A conformal image of the disc, of degree 13 and with twofold symmetry

The region is the image of |z| < 1 under f = z + 2z³/9 + 2z⁵/15 + 2z⁷/21 + 2z⁹/27 + 2z¹¹/33 + 2z¹³/39. Bound the lowest eigenvalue λ of the continuum −∇² with a hard wall.

Bounds are rounded outwards (lower ones down, upper ones up). Gaps and percentages come from the printed bounds.

Here f′ = 1 + 2z²/3 + 2z⁴/3 + 2z⁶/3 + 2z⁸/3 + 2z¹⁰/3 + 2z¹²/3. As (1 − z²)f′ = 1 − z²/3 − 2z¹⁴/3 has a positive real part, f is close-to-convex and so one-to-one (Kaplan). Pulled back to the disc, with z = r exp(iθ), the problem is −∇²ψ = λ|f′|²ψ. The area is π(1 + 4/27 + 4/45 + 4/63 + 4/81 + 4/99 + 4/117) ≤ 1.42451π, so with j = 2.4048255…, Faber–Krahn gives λ ≥ j²/1.42451 ≥ 4.059. The trial state 1 − r² gives λ ≤ 1/(1/6 + 1/135 + 2/945 + 1/1134 + 2/4455 + 1/3861 + 2/12285) ≤ 5.620. The torsion function solves −∇²w₁ = |f′|² term by term:

source | term of w₁ | ∫source×w₁/π
1 | (1 − r²)/4 | 0.14263
4r⁴/9 | (1 − r⁶)/81 | 0.01116
4r⁸/9 | (1 − r¹⁰)/225 | 0.00461
4r¹²/9 | (1 − r¹⁴)/441 | 0.00252
4r¹⁶/9 | (1 − r¹⁸)/729 | 0.00159
4r²⁰/9 | (1 − r²²)/1089 | 0.00110
4r²⁴/9 | (1 − r²⁶)/1521 | 0.00080
4r²/3 × cos 2θ | (r² − r⁴)/9 × cos 2θ | 0.00989
8r⁶/9 × cos 2θ | 2(r² − r⁸)/135 × cos 2θ | 0.00283
8r¹⁰/9 × cos 2θ | 2(r² − r¹²)/315 × cos 2θ | 0.00158
8r¹⁴/9 × cos 2θ | 2(r² − r¹⁶)/567 × cos 2θ | 0.00102
8r¹⁸/9 × cos 2θ | 2(r² − r²⁰)/891 × cos 2θ | 0.00071
8r²²/9 × cos 2θ | 2(r² − r²⁴)/1287 × cos 2θ | 0.00052
4r⁴/3 × cos 4θ | (r⁴ − r⁶)/15 × cos 4θ | 0.00273
8r⁸/9 × cos 4θ | 2(r⁴ − r¹⁰)/189 × cos 4θ | 0.00102
8r¹²/9 × cos 4θ | 2(r⁴ − r¹⁴)/405 × cos 4θ | 0.00066
8r¹⁶/9 × cos 4θ | 2(r⁴ − r¹⁸)/693 × cos 4θ | 0.00046
8r²⁰/9 × cos 4θ | 2(r⁴ − r²²)/1053 × cos 4θ | 0.00034
4r⁶/3 × cos 6θ | (r⁶ − r⁸)/21 × cos 6θ | 0.00108
8r¹⁰/9 × cos 6θ | 2(r⁶ − r¹²)/243 × cos 6θ | 0.00046
8r¹⁴/9 × cos 6θ | 2(r⁶ − r¹⁶)/495 × cos 6θ | 0.00032
8r¹⁸/9 × cos 6θ | 2(r⁶ − r²⁰)/819 × cos 6θ | 0.00024
4r⁸/3 × cos 8θ | (r⁸ − r¹⁰)/27 × cos 8θ | 0.00049
8r¹²/9 × cos 8θ | 2(r⁸ − r¹⁴)/297 × cos 8θ | 0.00023
8r¹⁶/9 × cos 8θ | 2(r⁸ − r¹⁸)/585 × cos 8θ | 0.00017
4r¹⁰/3 × cos 10θ | (r¹⁰ − r¹²)/33 × cos 10θ | 0.00023
8r¹⁴/9 × cos 10θ | 2(r¹⁰ − r¹⁶)/351 × cos 10θ | 0.00011
4r¹²/3 × cos 12θ | (r¹² − r¹⁴)/39 × cos 12θ | 0.00009

The last column adds up to m₁ ≤ 0.18959. The disc with the same torsional rigidity πm₁ has a lower level (Kohler-Jobin), so λ ≥ j²/√(8m₁) ≥ 4.6958. Iterate −∇²wₙ₊₁ = |f′|²wₙ exactly, with mₙ = ∫|f′|²wₙ/π and m₀ = area/π. Then wₙ has the energy m₂ₙ₋₁/m₂ₙ, an upper bound, and the variance m₂ₙ₋₂/m₂ₙ − (m₂ₙ₋₁/m₂ₙ)². From below, Payne–Rayner's (∫ψ)² ≥ (4π/λ)∫ψ² gives λ²ⁿ⁺¹ ≥ 4/m₂ₙ, and Temple can use λ₂ ≥ 8.11, twice Faber–Krahn's bound (Krahn–Szegő).

n | m₂ₙ₋₁ | m₂ₙ | variance | Payne–Rayner | Temple | upper | Temple's gap/upper | time so far
1 | 0.1895858 | 0.03402640 | 10.82 | 4.8987 | 1.308 | 5.572 | 77% | 8 ms
2 | 0.006356974 | 0.001199660 | 0.284 | 5.0652 | 5.197 | 5.299 | 1.9% | 60 ms
3 | 0.0002271228 | 4.304817×10⁻⁵ | 0.032 | 5.1254 | 5.264 | 5.2761 | 0.23% | 0.2 s

The best mixtures of the first two, three and four iterates put λ in [5.221, 5.282], [5.2711, 5.2726] and [5.272496, 5.272504]. Against the last upper bound, Faber–Krahn is 23% too low, and Kohler-Jobin 11%.